Glauber dynamics of the three-state Potts model on the honeycomb lattice with a site on every edge

Every site of the honeycomb lattice with a site on every edge (each corner site has 3 neighbours; each edge site has 2 neighbours) has a colour a, b or c. A configuration's weight has a factor 2/5 per bond with equal colours. At rate 1 each site is redrawn given the rest. Bound the generator's least nonzero decay rate Δ, for all large periodic systems whose sides are multiples of 6 cells.

All bounds and ranges are rounded outwards (lower limits down, upper ones up). The percentage width comes from the printed bounds.

Dobrushin's bound. A one-site difference between two coupled copies heals at rate 1. It spreads to a neighbour no faster than its influence, the total variation by which it changes that neighbour's law. So Δ ≥ 1 − Σ influence. Throughout, outside neighbours are treated as independent, even if shared or adjacent, which only adds cases. A site's law, as one neighbour (the partner) changes, with one row for each value of its odds, up to symmetry:
other neighbours | odds a:b:c without the partner | odds if the partner is a, b, c | influence
corner site:
ab | 2:2:5 | 4:10:25, 10:4:25, 1:1:1 | 4/13
aa | 4:25:25 | 8:125:125, 4:10:25, 4:25:10 | 5/13
edge site:
a | 2:5:5 | 4:25:25, 2:2:5, 2:5:2 | 1/3
Here weighting corner and edge sites 8:7 multiplies each term by the neighbour's weight over the site's, and 1 − max((21/8)·1/3, (16/7)·5/13) gives Δ ≥ 11/91.

Pairs. Minus the generator is a sum H of projectors hₓ = 1 − (conditional average over site x), which commute unless adjacent, so H² ≥ H + Σ{h,h′} over bonds. Also {h,h′} ≥ −c(th + h′/t) for any t > 0, with c the two sites' maximal correlation given the rest. The largest distinct values:
their odds without each other | joint weights | c²
4:25:25, 2:5:5 | [[16,100,100], [250,250,625], [250,625,250]] | 5/39
4:25:25, 5:2:5 | [[8,8,20], [125,20,125], [125,50,50]] | 0.0779
2:2:5, 2:5:5 | [[8,50,50], [20,20,50], [50,125,50]] | 0.0931
2:2:5, 5:5:2 | [[4,10,4], [10,4,4], [25,25,4]] | 2/39
So c ≤ 0.3581. Then weighting corner and edge sites 11:9 multiplies each term by the neighbour's weight over the site's, and 1 − max((27/11)·0.3581, (22/9)·0.3581) gives Δ ≥ 0.121.

The coefficient of h may depend on the other sites, which h leaves alone. An exact check shows {h,h′} + ah + a′h′ ≥ 0 with these a, listed by the site's odds without its partner, for partner a, b, c:
corner site: 4:25:25 → 0.27, 0.35, 0.35; 2:2:5 → 0.23, 0.23, 0.27; 2:5:2 → 0.23, 0.27, 0.23; 25:4:25 → 0.35, 0.27, 0.35; 5:2:2 → 0.27, 0.23, 0.23; 25:25:4 → 0.35, 0.35, 0.27
edge site: 2:5:5 → 0.4, 0.4, 0.4; 5:2:5 → 0.4, 0.4, 0.4; 5:5:2 → 0.4, 0.4, 0.4
Over its bonds, a site's a add up, for example, to 0.35 + 2·0.23 = 0.81 amid aab (corner); 0.35 + 2·0.23 = 0.81 amid aac (corner); 2·0.23 + 0.35 = 0.81 amid abb (corner); 0.27 + 0.27 + 0.27 = 0.81 amid abc (corner); 0.4 + 0.4 = 0.8 amid ab (edge); 0.4 + 0.4 = 0.8 amid ac (edge); 0.4 + 0.4 = 0.8 amid bc (edge). The largest possible sum is 0.81, so Δ ≥ 0.19.

Clusters. A semidefinite program shares the products in H² among the bonds and the connected sets of k sites, so that each set's Σb{h,h′} + Σah is ≥ 0 for every boundary. Then Δ ≥ 1 − Σa, summed over the sets that contain a site.
k | shapes | boundary cases | Δ ≥ (each a constant) | Δ ≥ (each a depends on the neighbours) | unknowns in the latter | seconds
2 | 1 | 18 | 0.122 | 0.211 | 27 | 0.05
3 | 2 | 57 | 0.312 | 0.350 | 82 | 1
4 | 2 | 82 | 0.378 | 0.393 | 117 | 28
Without the positive products of non-neighbours, k = 4 gives 0.336.

Upper bound. Δ ≤ ⟨H²⟩/⟨H⟩ for any test function. Take Σεₓuₓ, with u = 0, 1, −1 on a, b, c and ε alternating in sign, of size 4:3 on corner and edge sites. With dₓ = hₓuₓ, the ratio is 1 + 2Σ_bonds Re(ε*ε′)⟨dd′⟩/Σ_sites |ε|²⟨d²⟩. Each average lies between its extremes over all boundary conditions of a surrounding patch:
patch | ⟨d²⟩ corner | ⟨d²⟩ edge | ⟨dd′⟩ | Δ ≤
5 sites (0.03 s) | 0.451 to 0.602 | 0.501 to 0.667 | 0.094 to 0.152 | 0.637
10 sites (0.07 s) | 0.516 to 0.571 | 0.564 to 0.606 | 0.118 to 0.138 | 0.510
12 sites (0.5 s) | 0.524 to 0.558 | 0.566 to 0.597 | 0.119 to 0.135 | 0.496
Per cell, the last is 1 + (−144·0.119)/(32·0.558 + 27·0.597). So 0.393 ≤ Δ ≤ 0.496, a width of 21% of the upper bound.